Effective mass along ∇x from the ground state's density, in a tetragonal lattice with space group P4₂22

In the infinite continuum, H = −∇² + (∇²√ρ)/√ρ has ground state √ρ, where

ρ = 1 − 0.4 C₁ − 0.2 C₂ + 0.35 C₃
C₁ = cos x + cos y
C₂ = cos x cos z − cos y cos z
C₃ = sin x sin y sin z

The coordinates are the phases of the reciprocal basis vectors, in which ∇² = ∂x² + ∂y² + 0.75∂z². For small k along ∇x the lowest band is φ|k|². Bound φ = m/m*, which is also a mean-field condensate's superfluid fraction at this density.

Bounds are rounded outwards (lower ones down, upper ones up). Percentages come from the printed numbers.

For periodic u, the state √ρ exp(iκ(x + u)) has energy κ²J, where J = ⟨ρ|∇(x + u)|²⟩ is a mean over the cell. The best u is exact to order κ², so φ = min J. Subdividing the cell proves 0.19 ≤ ρ ≤ 1.81, so φ ≥ 0.19. By Cauchy–Schwarz, any conserved current also gives a lower bound. A uniform one gives φ ≥ 1/⟨1/ρ⟩ ≥ 0.74, and straight streamlines (Leggett) the mean of each line's harmonic mean, φ ≥ 0.87. At fixed x, ρ averages to 1 − 0.4 cos x, so the best u(x) gives the harmonic mean of that, φ ≤ 0.92.

Any u has a residual r = ∇·ρ∇(x + u), and correcting it would lower J by exactly ⟨r (−∇·ρ∇)⁻¹ r⟩. Replacing ρ there by its extremes puts the minimum between J − R/0.19 and J − R/1.81, where R = ⟨r (−∇²)⁻¹ r⟩. These 17 waves are needed, with −∇²f = tf:

wave | t | mean square
f₁ = sin x | 1 | 1/2
f₂ = sin x cos z | 1.75 | 1/4
f₃ = cos x sin y sin z | 2.75 | 1/8
f₄ = sin y sin z | 1.75 | 1/4
f₅ = sin x cos y | 2 | 1/4
f₆ = sin x cos y cos z | 2.75 | 1/8
f₇ = sin 2x | 4 | 1/2
f₈ = sin y sin 2z | 4 | 1/4
f₉ = sin 2x cos z | 4.75 | 1/4
f₁₀ = sin x cos y cos 2z | 5 | 1/8
f₁₁ = cos 2x sin y sin z | 5.75 | 1/8
f₁₂ = cos x sin 2y sin z | 5.75 | 1/8
f₁₃ = sin 2x cos 2z | 7 | 1/4
f₁₄ = sin 2x cos 2y | 8 | 1/4
f₁₅ = cos 2x sin y sin 2z | 8 | 1/8
f₁₆ = cos x sin 2y sin 2z | 8 | 1/8
f₁₇ = sin 2x cos 2y cos 2z | 11 | 1/8

∇x·∇C₁ = −f₁, ∇x·∇C₂ = −f₂ and ∇x·∇C₃ = f₃. So u = 0 has r = 0.4 f₁ + 0.2 f₂ + 0.35 f₃ and R = 0.4²×(1/2)/1 + 0.2²×(1/4)/1.75 + 0.35²×(1/8)/2.75 ≈ 0.09128, giving 0.51 ≤ φ ≤ 0.95, which gains nothing from below. Next vary u in f₁, f₂ and f₃.

−∇·(C₁∇f₁) = f₅ + f₇
−∇·(C₂∇f₁) = −f₆ + f₉
−∇·(C₃∇f₁) = −f₁₁
−∇·(C₁∇f₂) = (7/4) f₆ + (11/8) f₉
−∇·(C₂∇f₂) = −(1/2) f₅ + (1/2) f₇ − (5/4) f₁₀ + (7/8) f₁₃
−∇·(C₃∇f₂) = (3/8) f₈ − (7/8) f₁₅
−∇·(C₁∇f₃) = (7/8) f₄ + (15/8) f₁₁ + (15/8) f₁₂
−∇·(C₂∇f₃) = (5/8) f₈ + (9/8) f₁₅ − (9/8) f₁₆
−∇·(C₃∇f₃) = (1/4) f₇ − (7/16) f₁₃ − (1/2) f₁₄ + (11/16) f₁₇

With coefficients c₁, c₂ and c₃, J = 1 − 0.4 c₁ − 0.1 c₂ − 0.0875 c₃ + 0.5 c₁² + 0.4375 c₂² + 0.34375 c₃². Near its minimum, u = 0.4 f₁ + 0.11 f₂ + 0.13 f₃ has J ≈ 0.9087 and
r = 0.0075 f₂ − 0.0075 f₃ + 0.0455 f₄ + 0.149 f₅ − 0.003 f₆ + 0.159625 f₇ + 0.0018125 f₈ + 0.1405 f₉ − 0.0275 f₁₀ + 0.2375 f₁₁ + 0.0975 f₁₂ + 0.03915625 f₁₃ + 0.02275 f₁₄ + 0.0629375 f₁₅ − 0.02925 f₁₆ − 0.03128125 f₁₇.
Then R ≈ 0.00892 (its largest parts being 36% from f₇, 31% from f₅ and 14% from f₁₁), so 0.861 ≤ φ ≤ 0.904. The best u has the symmetry of ∇x·∇ρ, and all such waves up to a cutoff give:

symmetrized waves in u | J ≤ | φ ≥ | φ ≤ | width/(1 − φ) | time
6 with t ≤ 2.75 | 0.906 | 0.871 | 0.902 | 30% | 1 ms
15 with t ≤ 5 | 0.900 | 0.887 | 0.899 | 12% | 1 ms
33 with t ≤ 9 | 0.8975 | 0.8942 | 0.8972 | 2.9% | 2 ms
76 with t ≤ 16 | 0.89674 | 0.89614 | 0.89668 | 0.52% | 3 ms
168 with t ≤ 26.75 | 0.896584 | 0.896507 | 0.896576 | 0.067% | 5 ms
374 with t ≤ 45.75 | 0.8965619 | 0.8965559 | 0.8965613 | 0.0052% | 13 ms
496 with t ≤ 55 | 0.8965608 | 0.8965585 | 0.8965606 | 0.0020% | 48 ms

So 1.1153735 ≤ m*/m ≤ 1.1153762. Second order in ρ − 1 gives 1 − 0.09128, which is provably too high, by about 12% of 1 − φ. Along ∇z, φ lies in [0.986, 0.987], so that direction is lighter.

Changing the modulation gives:

ρ | second order | certified φ
1 − 0.2 C₁ − 0.1 C₂ + 0.175 C₃ | 0.977 | [0.976, 0.977]
1 − 0.2 C₂ + 0.35 C₃ | 0.989 | [0.988, 0.989]
1 − 0.4 C₁ + 0.35 C₃ | 0.914 | [0.903, 0.904]
1 − 0.4 C₁ − 0.2 C₂ | 0.914 | [0.904, 0.905]